A lower bound worked in full for FSC⁻ with C–S–F at 90°, (4e, 3o)

The model geometry is Cs, with these bond lengths in Å: C–S 1.54; S–F 2.01. Angle: F–S–C 125°. From there the angle C–S–F is set to 90°. H is the Coulomb Hamiltonian of 4 electrons in the 3 natural orbitals of a ¹A′ CASSCF/cc-pVDZ solution, with 14 inner orbitals (12 a′, 2 a″) kept full.

Orbitals (Cs labels; main atomic weights):
1 (a′): on C; C 2s 70%, C 2p 18%
2 (a″): π(C–S); S 3p 72%, C 2p 26%
3 (a″): π*(C–S); C 2p 72%, S 3p 26%

With E_pq = Σ_σ a†_pσ a_qσ, and leaving out the constant energy of the nuclei and inner orbitals, H = Σ h_pq E_pq + ½ Σ (pq|rs)(E_pq E_rs − δ_qr E_ps). The integrals below, rounded to whole millihartrees (mEh), define this finite model, whose lower bounds say nothing about the continuum. Those not related to them by permutation symmetry are zero.
h₁₁ = −1578, h₂₂ = −1278, h₃₃ = −1154, h₂₃ = −144
(11|11) = 555, (22|22) = 424, (33|33) = 461, (11|22) = 330, (11|33) = 450, (22|33) = 392
(12|12) = 23, (13|13) = 75, (23|23) = 101
(11|23) = 106, (12|13) = 32, (22|23) = −26, (23|33) = 55

Enclose its lowest singlet energy E by a trial state and a certificate short enough to check.

Energy bounds are rounded outwards (lower ones down, upper ones up), and floors on eigenvalues are rounded down. Gaps come from the printed energies.

The determinant Φ with occupations |220⟩ has E₀ = 2h₁₁ + 2h₂₂ + (11|11) + (22|22) + 4(11|22) − 2(12|12) = −3459. These orthogonal functions have its spin:
E₃₂²Φ/2, with coupling to Φ (23|23) = 101, lies −2h₂₂ + 2h₃₃ − (22|22) + (33|33) − 4(11|22) + 4(11|33) + 2(12|12) − 2(13|13) = 661 above it
E₃₁²Φ/2, with coupling to Φ (13|13) = 75, lies −2h₁₁ + 2h₃₃ − (11|11) + (33|33) − 4(11|22) + 4(22|33) + 2(12|12) − 2(23|23) = 846 above it
On Φ and these, H − E₀ has the lower triangle [0; 101, 661; 75, 23, 846]. The coefficients 1, −0.15, −0.08 give E ≤ −3459 − 21.4611/1.0289 ≤ −3479.85. Full CI, which is numerically exact, gives E ≤ −3479.879, so the correlation energy E₀ − E is 20.879 mEh.

On 4 electrons, H is a sum over pairs of K = (h + h′)/3 + v, where h and h′ act on the pair's two electrons and v is their repulsion. A singlet has on average 3 singlet and 3 triplet pairs. Each costs at least K's lowest eigenvalue for its spin (the D condition). The normalized pair 11 has 2×(−1578)/3 + 555 = −497.0, and 12 has (−1578 − 1278)/3 + 330 ± 23. Here are K's blocks, as rounded lower triangles, each with a floor on its eigenvalues that was proved by exact elimination.
Singlet 11, 22, 23, 33: [−497.0; 23.0, −428.0; 45.3, −104.7, −317.7; 75.0, 101.0, 9.9, −308.3] ≥ −538.9
Singlet 12, 13: [−599.0; 90.0, −385.7] ≥ −632.0
Triplet 12, 13: [−645.0; 26.0, −535.7] ≥ −650.9
Triplet 23: at least −519.7
So E ≥ −3×632.0 − 3×650.9 = −3848.7, a gap of 1766% of the correlation energy.

Holes give the Q condition. The full shell has the Fock elements F₁₁ = −1578 + 555 + 2×330 − 23 + 2×450 − 75 = 439, F₂₂ = −1278 + 424 + 2×330 − 23 + 2×392 − 101 = 466, F₃₃ = −1154 + 461 + 2×450 − 75 + 2×392 − 101 = 815 and F₂₃ = 65, and the energy tr(h + F) = −2290. Its 2 holes have −F for h and the same repulsion, and form one singlet pair.
Singlet 11, 22, 23, 33: [−323.00; 23.00, −508.00; 45.25, −128.69, −788.00; 75.00, 101.00, −14.14, −1169.00] ≥ −1189.88
Singlet 12, 13: [−552.00; 73.00, −729.00] ≥ −755.23
So E ≥ −2290 − 1189.88 = −3479.88, which is exact but for rounding, since any state of one pair is allowed.